Is the CCSD density matrix that of any state? The H₆²⁺ ladder at 0.8 Å, (4e, 6o)

The 6 protons form a 2 × 3 square grid, numbered row by row, with the spacing 0.8 Å. H is the Coulomb Hamiltonian of 4 electrons in all 6 orbitals of STO-6G, taken as natural orbitals of the lowest ¹Ag. This finite model is defined by its integrals in double precision, and its lower bounds say nothing about the continuum.

Orbitals (D2h labels; main atomic weights):
1 (ag): σ; H2/H5 1s 59%, H1/H3/H4/H6 1s 41%
2 (b₂u): σ
3 (b₁u): mixed; H1/H3/H4/H6 1s 57%, H2/H5 1s 43%
4 (b₃g): σ*
5 (ag): mixed; H1/H3/H4/H6 1s 59%, H2/H5 1s 41%
6 (b₁u): σ*; H2/H5 1s 57%, H1/H3/H4/H6 1s 43%

The determinant Φ with occupations |220000⟩ lies at −1.6854 hartree. E is H's lowest singlet eigenvalue, in millihartree (mEh) from there, and −E will be called the correlation energy. Which positivity conditions do the CCSD moments break, and does that take the CCSD energy below E?

Energy bounds are rounded outwards (lower ones down, upper ones up), and the Hartree–Fock, MP2, CCSD and CCSD(T) energies towards E. The bounds' gaps, and the percentages that follow, come from the printed numbers.

⟨H⟩ is linear in the one- and two-electron density matrices (the moments), so its minimum under conditions that every state obeys is a lower bound, here certified in interval arithmetic. The minimizing moments are called the optimum. With annihilators a, occupations n = a†a and their total N, ⟨B†B⟩ ≥ 0 for any linear combination B of monomials aa (D), a†a† (Q) or a†a (G). For aaa (T1) or a†aa (T2), the three-electron terms cancel in ⟨B†B + BB†⟩ ≥ 0. The moments are spin-invariant, and obey the sum rules ⟨X(N − 4)⟩ = ⟨XS_z⟩ = 0 for X = 1 or a†a.

Full CI (33 ¹Ag functions) gives a state Ψ with the leading weights |220000⟩ 0.960, |111100⟩ 0.010, |202000⟩ 0.0087, |200020⟩ 0.0078, |022000⟩ 0.0061, |200200⟩ 0.0036. Ψ proves E ≤ −60.465 and is numerically exact, so a lower bound's gap to that is its own slack. MP2, CCSD (iterated from the CISD amplitudes) and CCSD(T) are floating-point values for the same H, on the restricted Hartree–Fock solution that Φ relaxes to. Its HOMO–LUMO gap is 0.58 hartree. In mEh from Φ, it lies at −0.133, MP2 at −43.297, CCSD at −60.095 and CCSD(T) at −60.378.

The CCSD moments are symmetrized matrix elements between its left (Λ) and right states. They obey the sum rules and give its energy, but since the two states differ, squares need not be positive. Like the optima, they are uncertified. In this selection, n with no arrow counts both spins, and S is an orbital's spin.
rounded mean of | Ψ | CCSD | DQG+T1+T2 | DQG
n₁ | 1.972 | 1.972 | 1.972 | 1.968
n₂ | 1.947 | 1.947 | 1.947 | 1.941
n₃ | 0.042 | 0.042 | 0.042 | 0.046
n₄ | 0.019 | 0.018 | 0.019 | 0.020
n₅ | 0.018 | 0.017 | 0.018 | 0.022
n₆ | 0.003 | 0.002 | 0.003 | 0.003
a†₃↑a†₃↓a₂↓a₂↑ | −0.092 | −0.094 | −0.092 | −0.084
a†₅↑a†₅↓a₂↓a₂↑ | −0.088 | −0.086 | −0.088 | −0.092
a†₃↑a†₃↓a₁↓a₁↑ | −0.078 | −0.078 | −0.078 | −0.083
S₁·S₂ | −0.007 | −0.007 | −0.007 | −0.006

An eigenvalue is the least value of a condition's mean square over B with coefficients of norm 1. For the CCSD moments:
condition | eigenvalue | its operator B
D | −0.00004 | 0.83 a₄↓a₄↑ + 0.45 a₅↓a₅↑ − 0.23 a₃↓a₃↑ + 0.17 a₆↓a₆↑ + …
Q | −0.00001 | 0.96 a†₁↑a†₁↓ − 0.26 a†₂↑a†₂↓ + …
G | −0.00003 | 0.99 a†₁↑a₄↓ + 0.14 a†₂↑a₆↓ + …
T1 | −0.00003 | 0.94 a₆↑a₁↓a₁↑ − 0.26 a₆↑a₂↓a₂↑ + 0.14 a₃↑a₁↓a₁↑ + 0.11 a₄↓a₂↑a₁↑ + …
T2 | −0.00005 | 0.40 n₄↓a₂↑ − 0.40 a†₄↓a₆↓a₁↑ + 0.39 n₄↑a₂↑ + 0.35 a†₄↓a₆↑a₁↓ + 0.24 n₅↓a₂↑ + …

CCSD violates D, for example on orbitals 1, 2 [σ] and 4 [σ*]. Take B₁ = a₁↓a₁↑, B₂ = a₂↓a₂↑ and B₃ = a₄↓a₄↑.
rounded mean of | Ψ | CCSD
B₁†B₁ = n₁↑n₁↓ | 0.980560 | 0.980857
B₂†B₂ = n₂↑n₂↓ | 0.968298 | 0.968515
B₃†B₃ = n₄↑n₄↓ | 0.004035 | 0.003966
B₁†B₂ = a†₁↑a†₁↓a₂↓a₂↑ | 0.010338 | 0.010652
B₁†B₃ = a†₁↑a†₁↓a₄↓a₄↑ | −0.018556 | −0.018929
B₂†B₃ = a†₂↑a†₂↓a₄↓a₄↑ | −0.059457 | −0.059488
For B = B₁ + 3B₂ + 48B₃, the last column gives ⟨B†B⟩ = 0.980857 + 9×0.968515 + 2304×0.003966 + 6×0.010652 − 96×0.018929 − 288×0.059488 = −0.050660, against 0.148918 in Ψ.

CCSD violates G, for example on orbitals 1 [σ] and 5 [mixed]. Take B₁ = a†₅↓a₁↓ and B₂ = a†₁↑a₅↑.
rounded mean of | Ψ | CCSD
B₁†B₁ = n₁↓(1−n₅↓) = n₁↓ − n₁↓n₅↓ | 0.978018 | 0.978422
B₂†B₂ = (1−n₁↑)n₅↑ = n₅↑ − n₁↑n₅↑ | 0.001170 | 0.001008
B₁†B₂ = a†₁↓a₅↓a†₁↑a₅↑ = a†₁↑a†₁↓a₅↓a₅↑ | −0.032018 | −0.031671
In the last column the cross term's size exceeds the Cauchy–Schwarz limit √(0.978422×0.001008) = 0.031405. For B = B₁ + 29B₂, ⟨B†B⟩ = 0.978422 + 841×0.001008 − 58×0.031671 = −0.010768, against 0.104944 in Ψ.

CCSD violates T1, for example on orbitals 1, 2 [σ], 3 [mixed], 4 [σ*], 5 [mixed] and 6 [σ*]. Take B₁ = a₆↑a₅↑a₄↓, B₂ = a₅↑a₄↓a₃↑, B₃ = a₅↑a₄↑a₃↓ and B₄ = a₅↑a₂↑a₁↓ (braces are anticommutators).
rounded mean of | Ψ | CCSD
{B₁†, B₁} = n₄↓n₅↑n₆↑ + (1−n₄↓)(1−n₅↑)(1−n₆↑) = 1 − n₄↓ − n₅↑ − n₆↑ + n₄↓n₅↑ + n₄↓n₆↑ + n₅↑n₆↑ | 0.980525 | 0.981005
{B₂†, B₂} = n₃↑n₄↓n₅↑ + (1−n₃↑)(1−n₄↓)(1−n₅↑) | 0.965776 | 0.965766
{B₃†, B₃} = n₃↓n₄↑n₅↑ + (1−n₃↓)(1−n₄↑)(1−n₅↑) | 0.965767 | 0.965766
{B₄†, B₄} = n₁↓n₂↑n₅↑ + (1−n₁↓)(1−n₂↑)(1−n₅↑) | 0.005022 | 0.004809
{B₁†, B₂} = [n₄↓n₅↑ − (1−n₄↓)(1−n₅↑)]a†₆↑a₃↑ = −(1 − n₄↓ − n₅↑)a†₆↑a₃↑ | −0.000354 | −0.000335
{B₁†, B₃} = −[n₅↑ + (1−n₅↑)]a†₄↓a†₆↑a₄↑a₃↓ = −a†₄↓a†₆↑a₄↑a₃↓ | 0.000564 | 0.000549
{B₁†, B₄} = −[n₅↑ + (1−n₅↑)]a†₄↓a†₆↑a₂↑a₁↓ = −a†₄↓a†₆↑a₂↑a₁↓ | −0.009483 | −0.009290
{B₂†, B₃} = [n₅↑ + (1−n₅↑)]a†₃↑a†₄↓a₄↑a₃↓ = a†₃↑a†₄↓a₄↑a₃↓ | −0.004401 | −0.004391
{B₂†, B₄} = [n₅↑ + (1−n₅↑)]a†₃↑a†₄↓a₂↑a₁↓ = a†₃↑a†₄↓a₂↑a₁↓ | 0.038304 | 0.038105
{B₃†, B₄} = [n₅↑ + (1−n₅↑)]a†₃↓a†₄↑a₂↑a₁↓ = a†₃↓a†₄↑a₂↑a₁↓ | −0.056488 | −0.055955
For B = B₁ − 4B₂ + 6B₃ + 102B₄, the last column gives ⟨B†B + BB†⟩ = 0.981005 + 16×0.965766 + 36×0.965766 + 10404×0.004809 + 8×0.000335 + 12×0.000549 − 204×0.009290 + 48×0.004391 − 816×0.038105 − 1224×0.055955 = −0.024051, against 1.338381 in Ψ.

CCSD violates T2, for example on orbitals 1, 2 [σ], 4 [σ*], 5 [mixed] and 6 [σ*]. Take B₁ = a†₁↓a₆↑a₅↓, B₂ = a†₂↓a₅↓a₄↑, B₃ = a†₅↑a₄↑a₂↑ and B₄ = a†₅↑a₆↑a₁↑, with {B₁†, B₃} = {B₂†, B₄} = 0.
rounded mean of | Ψ | CCSD
{B₁†, B₁} = (1−n₁↓)n₅↓n₆↑ + n₁↓(1−n₅↓)(1−n₆↑) = n₁↓ − n₁↓n₅↓ − n₁↓n₆↑ + n₅↓n₆↑ | 0.977576 | 0.977973
{B₂†, B₂} = (1−n₂↓)n₄↑n₅↓ + n₂↓(1−n₄↑)(1−n₅↓) | 0.968614 | 0.968746
{B₃†, B₃} = n₂↑n₄↑(1−n₅↑) + (1−n₂↑)(1−n₄↑)n₅↑ | 0.009878 | 0.009588
{B₄†, B₄} = n₁↑(1−n₅↑)n₆↑ + (1−n₁↑)n₅↑(1−n₆↑) | 0.001644 | 0.001461
{B₁†, B₂} = [n₅↓ + (1−n₅↓)]a†₂↓a†₆↑a₄↑a₁↓ = a†₂↓a†₆↑a₄↑a₁↓ | −0.000115 | −0.000113
{B₁†, B₄} = [n₆↑ + (1−n₆↑)]a†₅↑a†₅↓a₁↓a₁↑ = a†₅↑a†₅↓a₁↓a₁↑ | −0.032018 | −0.031671
{B₂†, B₃} = −[n₄↑ + (1−n₄↑)]a†₅↑a†₅↓a₂↓a₂↑ = −a†₅↑a†₅↓a₂↓a₂↑ | 0.087684 | 0.086195
{B₃†, B₄} = [(1−n₅↑) + n₅↑]a†₂↑a†₄↑a₆↑a₁↑ = a†₂↑a†₄↑a₆↑a₁↑ | 0.000938 | 0.000936
For B = 3B₁ + 4B₂ − 43B₃ + 88B₄, the last column gives ⟨B†B + BB†⟩ = 9×0.977973 + 16×0.968746 + 1849×0.009588 + 7744×0.001461 − 24×0.000113 − 528×0.031671 − 344×0.086195 − 7568×0.000936 = −0.115839, against 1.121222 in Ψ.

The lower bounds L are:
conditions | L | gap over −E | seconds
DQ | −123.332 | 104% | 0.06
DQG | −64.189 | 6.2% | 0.05
DQG+T1 | −61.787 | 2.2% | 0.1
DQG+T1+T2 | −60.509 | 0.073% | 0.5
Each comes with an identity ⟨H⟩ − L = a sum of squares, which holds for any moments that obey the sum rules. Split by condition, the certificates found give, in mEh:
certificate | moments | D | Q | G | T1 | T2 | rounding | ⟨H⟩ − L
DQ | Ψ | 45.760 | 17.106 | – | – | – | 0.001 | 62.867
DQ | CCSD | 46.006 | 17.231 | – | – | – | 0.000 | 63.237
DQG | Ψ | 1.501 | 0.508 | 1.714 | – | – | 0.001 | 3.724
DQG | CCSD | 1.677 | 0.544 | 1.873 | – | – | 0.000 | 4.094
DQG+T1 | Ψ | 0.376 | 0.000 | 0.490 | 0.455 | – | 0.001 | 1.322
DQG+T1 | CCSD | 0.537 | 0.000 | 0.625 | 0.530 | – | 0.000 | 1.692
DQG+T1+T2 | Ψ | 0.002 | 0.000 | 0.000 | 0.000 | 0.041 | 0.001 | 0.044
DQG+T1+T2 | CCSD | 0.057 | 0.000 | 0.000 | 0.000 | 0.357 | 0.000 | 0.414

CCSD is at least 0.370 mEh above E (about 0.61% of −E), although no state has its moments. CCSD(T) is at least 0.087 mEh above E (about 0.14% of −E). MP2 is at least 17.168 mEh above E (about 28% of −E).